A parabolic quantum dot with Rashba coupling in a magnetic field

An electron in the continuum plane has H = ½π² + 4.5r² + ½(σ_xπ_y − σ_yπ_x) + σ_z, with π = p + 1.25(−y, x) for a field B = 2.5, Pauli matrices σ and ħ = m = e = 1. Enclose E, the second level with J = L_z + σ_z/2 = −3/2.

Bounds, including intermediate ones, are rounded outwards (lower ones down, upper ones up). Relative gaps and percentages come from the printed numbers.

The Fock–Darwin frequencies are Ω = √(9 + 1.5625) = 3.25 and Ω ± B/2 = 4.5 and 2. With n₊ and n₋ circular quanta, L_z = n₊ − n₋ and the energy is 3.25 + 4.5n₊ + 2n₋ + σ_z. The coupling raises n₊ while turning ↑ to ↓, with the squared element (0.5·4.5)²(n₊ + 1)/3.25 = (81/52)(n₊ + 1), and raises n₋ while turning ↓ to ↑, with (4/13)(n₋ + 1). The sector is a chain with energies aᵢ and bonds bᵢ from i to i + 1:
i | n₊, n₋, spin | aᵢ | bᵢ²
0 | 0, 1, ↓ | 4.25 | 8/13
1 | 0, 2, ↑ | 8.25 | 81/52
2 | 1, 2, ↓ | 10.75 | 12/13
3 | 1, 3, ↑ | 14.75 | 81/26
4 | 2, 3, ↓ | 17.25 | 16/13
5 | 2, 4, ↑ | 21.25 | 243/52
6 | 3, 4, ↓ | 23.75 | 20/13
7 | 3, 5, ↑ | 27.75 | 81/13

Cutting the chain gives upper bounds. For lower bounds, Cauchy–Schwarz trades each bond b of the tail for shifts −w and −b²/w of its two sites. If the tail then stays above ε, there are at most as many levels below ε as negative pivots dᵢ = aᵢ − ε − bᵢ²/dᵢ₊₁.

Keep 3 sites, with w alternating between 0.15 and 0.34 from b₂ on. Site 3 becomes 14.75 − 0.34 − (12/13)/0.15 ≥ 8.256, and site 4 becomes 17.25 − 0.15 − (81/26)/0.34 ≥ 7.937. Every two sites these rise by 4.4 and 1.9. At ε = 7.853:
  d₂ = 2.897 − 0.15 ≈ 2.747
  d₁ = 0.397 − (81/52)/2.747 ≈ −0.17005
  d₀ = −3.603 + (8/13)/0.17005 ≈ 0.016
With one negative pivot, E ≥ 7.853. The plain cut at ε = 7.878 has
  d₂ = 2.872
  d₁ = 0.372 − (81/52)/2.872 ≈ −0.17037
  d₀ = −3.628 + (8/13)/0.17037 ≈ −0.016
With two negative pivots, E ≤ 7.878.

Keep 6 sites, with w alternating between 0.3 and 0.079 from b₅ on. Site 6 becomes 23.75 − 0.079 − (243/52)/0.3 ≥ 8.09407692, and site 7 becomes 27.75 − 0.3 − (20/13)/0.079 ≥ 7.97580331. Every two sites these rise by 1.3 and 2.6. At ε = 7.85512041:
  d₅ = 13.39487959 − 0.3 ≈ 13.0949
  d₄ = 9.39487959 − (16/13)/13.0949 ≈ 9.300891
  d₃ = 6.89487959 − (81/26)/9.300891 ≈ 6.5599241
  d₂ = 2.89487959 − (12/13)/6.5599241 ≈ 2.754165016
  d₁ = 0.39487959 − (81/52)/2.754165016 ≈ −0.1706973811
  d₀ = −3.60512041 + (8/13)/0.1706973811 ≈ 0.000000017
With one negative pivot, E ≥ 7.85512041. The plain cut at ε = 7.85512068 has
  d₅ = 13.39487932
  d₄ = 9.39487932 − (16/13)/13.3949 ≈ 9.302996
  d₃ = 6.89487932 − (81/26)/9.302996 ≈ 6.5599996
  d₂ = 2.89487932 − (12/13)/6.5599996 ≈ 2.754166366
  d₁ = 0.39487932 − (81/52)/2.754166366 ≈ −0.170697374
  d₀ = −3.60512068 + (8/13)/0.170697374 ≈ −0.00000010
With two negative pivots, E ≤ 7.85512068.

In exact arithmetic, with gaps relative to the oscillator energy 3.25:
sites | first w | lower | upper | relative gap | seconds
2 | 0.57 | 7.85 | 8.40 | 0.17 | 0.04
3 | 0.15 | 7.853 | 7.878 | 0.0077 | 0.04
4 | 0.34 | 7.8551 | 7.8563 | 3.7e-4 | 0.05
5 | 0.094 | 7.855120 | 7.855133 | 4.0e-6 | 0.05
6 | 0.3 | 7.85512041 | 7.85512068 | 8.3e-8 | 0.05

The eigenstate's weights on sites 0 to 5 are about 0.0376, 0.7954, 0.1633, 0.0035, 1.3e-4 and 9.1e-7 (uncertified). They give ⟨σ_z⟩ ≈ 0.598. Second-order perturbation theory from site 1 gives 8.25 + (8/13)/4 − (81/52)/2.5 ≈ 7.7808, which is below the best lower bound by 2.3% of 3.25.

The lowest level at six values of J:
J | without the coupling | lower | upper
3/2 | 8.75 | 7.82773 | 7.82774
1/2 | 4.25 | 3.72679 | 3.72680
−1/2 | 2.25 | 2.16989 | 2.16990
−3/2 | 4.25 | 4.09300 | 4.09301
−5/2 | 6.25 | 6.01897 | 6.01898
−7/2 | 8.25 | 7.94748 | 7.94749
Of these, J = −1/2 is the lowest. Any other J has n₊ ≥ 2 or n₋ ≥ 4, so its quanta carry at least 8. Completing squares with a share 0.15 of that energy absorbs the coupling, and leaves at least 3.25 + 0.85·8 + min(1 − (9/26)/0.15, −1 − (2/13)/0.15) ≥ 8.024, so J = −1/2 is the ground state.